A lower bound from overlapping impurity models for a 12-site piece of the triangular lattice in the attractive Hubbard model

The sites, with one orbital each, lie on a triangular grid:

   1   2
 3   4   5   6
   7       8   9
10  11      12

The 19 nearest-neighbour bonds are 1–2, 3–4–5–6, 8–9, 10–11, 1–3, 1–4, 2–4, 2–5, 3–7, 4–7, 5–8, 6–8, 6–9, 7–10, 7–11, 8–12 and 9–12. The Hamiltonian is H = −t Σ hᵢⱼ + U Σ nᵢ↑nᵢ↓, where hᵢⱼ = Σσ (c†ᵢσ cⱼσ + h.c.) hops along a bond. Here t = 1 and U = −3, so energies are in units of t.

We bound E₀, the lowest energy of this finite lattice model with 10 electrons, by writing H as small impurity models plus free electrons.

Bounds are rounded outwards (lower ones down, upper ones up). Gaps and their percentages come from the printed numbers.

The one-electron levels are −3.479, −2.801, −1.879, −0.794, −0.111, 0.347, 0.853, 1, 1.532, 1.542, 1.650 and 2.140, so 10 free electrons close a shell below a gap of 0.458. The best determinant found gives −25.073 and a Lanczos vector of spin 0 over 627,264 determinants gives E₀ ≤ −26.232. The difference, 1.159, serves as the correlation energy.

Let P be the spin-summed density matrix of free electrons at a temperature τ. For τ = 0.5, the best of seven tried for single sites, the chemical potential is −0.05 and the occupations, each rounded from its full value, are over 1.99, 1.99, 1.95, 1.63, 1.06, 0.62, 0.28, 0.22, 0.08 (×2), 0.06 and 0.02. In P, site i is tied to just one other orbital, its bath fᵢ ∝ Σ Pᵢⱼcⱼ over j ≠ i. Since −3n↑n↓ = −1.5(n − 1)² − 1.5(n − 1), we take from H, for each site, the two-orbital piece −1.5(nᵢ − 1)² − vΣσ(c†ᵢσfᵢσ + h.c.) + a(nᵢ − 1) + b(Σσ f†ᵢσfᵢσ − 1), with fᵢ normalized. What remains has no interaction, and the lowest energies of all the parts add up to a lower bound, although the fᵢ overlap. A piece's lowest energy is taken over all electron numbers. Below, fᵢ is row i of 100P, rounded and without its smallest entries, for the first of the equivalent sites; v, a and b are tuned; and the slack is the piece's mean in the symmetry-averaged trial state less its bound.

sites | fᵢ ∝ | v | a | b | energy ≥ | slack
1 | 43c₃ + 42c₂ + 39c₄ − 9c₆ − 9c₁₀ − 9c₁₁ − 7c₅ − 7c₈ + 5c₉ + 5c₁₂ − 4c₇ | 0.45 | −0.04 | −0.09 | −1.9264 | 0.140
2 | 45c₅ + 42c₁ + 41c₄ − 13c₃ − 13c₇ − 9c₉ − 5c₆ − 3c₁₂ | 0.48 | 0.02 | −0.01 | −1.9698 | 0.145
3 | 43c₁ + 43c₄ + 43c₇ − 16c₅ − 13c₂ − 8c₁₀ − 8c₁₁ + 6c₉ + 3c₁₂ | 0.46 | 0.15 | 0.15 | −1.9370 | 0.139
4 | 43c₃ + 41c₂ + 39c₁ + 35c₅ + 33c₇ − 7c₉ − 4c₁₀ − 4c₁₁ − 3c₁₂ | 0.85 | −0.32 | −0.66 | −2.6776 | 0.111
5 | 45c₂ + 44c₆ + 36c₈ + 35c₄ − 16c₃ − 15c₁₂ − 8c₉ − 7c₁ − 3c₇ | 0.51 | 0.09 | 0.07 | −2.0167 | 0.132
6 | 44c₅ + 44c₈ + 37c₉ − 10c₁₂ − 9c₁ − 5c₂ | 0.41 | −0.08 | −0.11 | −1.8634 | 0.133
7 | 48c₁₀ + 48c₁₁ + 43c₃ + 33c₄ − 13c₂ − 4c₁ − 3c₅ | 0.72 | −0.1 | −0.21 | −2.3837 | 0.109
8 | 45c₉ + 44c₆ + 44c₁₂ + 36c₅ − 7c₁ | 0.91 | −0.21 | −0.63 | −2.8123 | 0.083
9 | 52c₁₂ + 45c₈ + 37c₆ − 9c₂ − 8c₅ − 7c₄ + 6c₃ + 5c₁ | 0.54 | −0.05 | −0.12 | −2.0717 | 0.106
10, 11 | 62c₁₁ + 48c₇ − 9c₁ − 8c₃ − 4c₄ | 0.57 | 0.02 | −0.08 | −2.1270 | 0.056
12 | 52c₉ + 44c₈ − 15c₅ − 10c₆ + 5c₁ − 3c₂ + 3c₃ − 3c₄ | 0.37 | −0.05 | −0.04 | −1.8039 | 0.108

The 12 pieces add up to at least −25.7165. H's one-body matrix less theirs has eigenvalues e = −1.138, −0.541, −0.030, 0.139 (twice), 0.141, 0.143, 0.226, 0.571, 0.692, 0.824 and 1.194, and the remainder is Σ e(n − 1) over those orbitals, plus (U/2)(10 − 12) = 3. With 10 electrons Σ e(n − 1) is at least −5.222, so E₀ ≥ 3 − 5.222 − 25.7165 = −27.9385. The 12 pieces' slacks add up to 1.318, which is 77% of the 1.7065 between this and the upper bound. The pieces take so much hopping that the gap at the Fermi level shrinks from 0.458 to almost nothing in the remainder.

With P unrounded, τ sets how far the baths reach. A piece can also be a bond with its baths (orthogonalized to it and each other), any one-body terms and tuned shares of U. Each bound is found and verified in about 0.3 s for sites and 2.0 s for bonds, and gaps are shares of the correlation energy.

τ | neighbours' share of Σ Pᵢⱼ², i ≠ j | E₀ ≥ from 12 sites | gap | E₀ ≥ from 19 bonds | gap
0.1 | 85% | −28.653 | 209% | −27.161 | 80%
0.2 | 89% | −28.219 | 171% | −27.083 | 73%
0.3 | 91% | −28.029 | 155% | −27.048 | 70%
0.5 | 95% | −27.915 | 145% | −26.996 | 66%
0.7 | 98% | −27.927 | 146% | −26.957 | 63%
1 | 99% | −27.942 | 148% | −26.936 | 61%
2 | 99.9% | −28.056 | 157% | −26.991 | 65%

Without baths, the bounds and gaps are −33.130 (595%) for sites, −31.125 (422%) for bonds, −29.188 (255%) for triples and −27.876 (142%) for connected sets of four. At best, −26.936 ≤ E₀ ≤ −26.232. At other U, the best of those temperatures give:

U | best determinant | E₀ ≤ | τ | E₀ ≥ from sites | gap | τ | E₀ ≥ from bonds | gap
−0.5 | −19.2151 | −19.2546 | 0.1 | −19.4132 | 402% | 0.1 | −19.3022 | 121%
−1 | −20.315 | −20.470 | 0.2 | −20.982 | 330% | 0.1 | −20.615 | 94%
−2 | −22.600 | −23.172 | 0.5 | −24.338 | 204% | 0.1 | −23.665 | 86%
−4 | −27.870 | −29.626 | 1 | −31.712 | 119% | 1 | −30.465 | 48%
−8 | −43.801 | −45.693 | 2 | −48.130 | 129% | 2 | −46.539 | 45%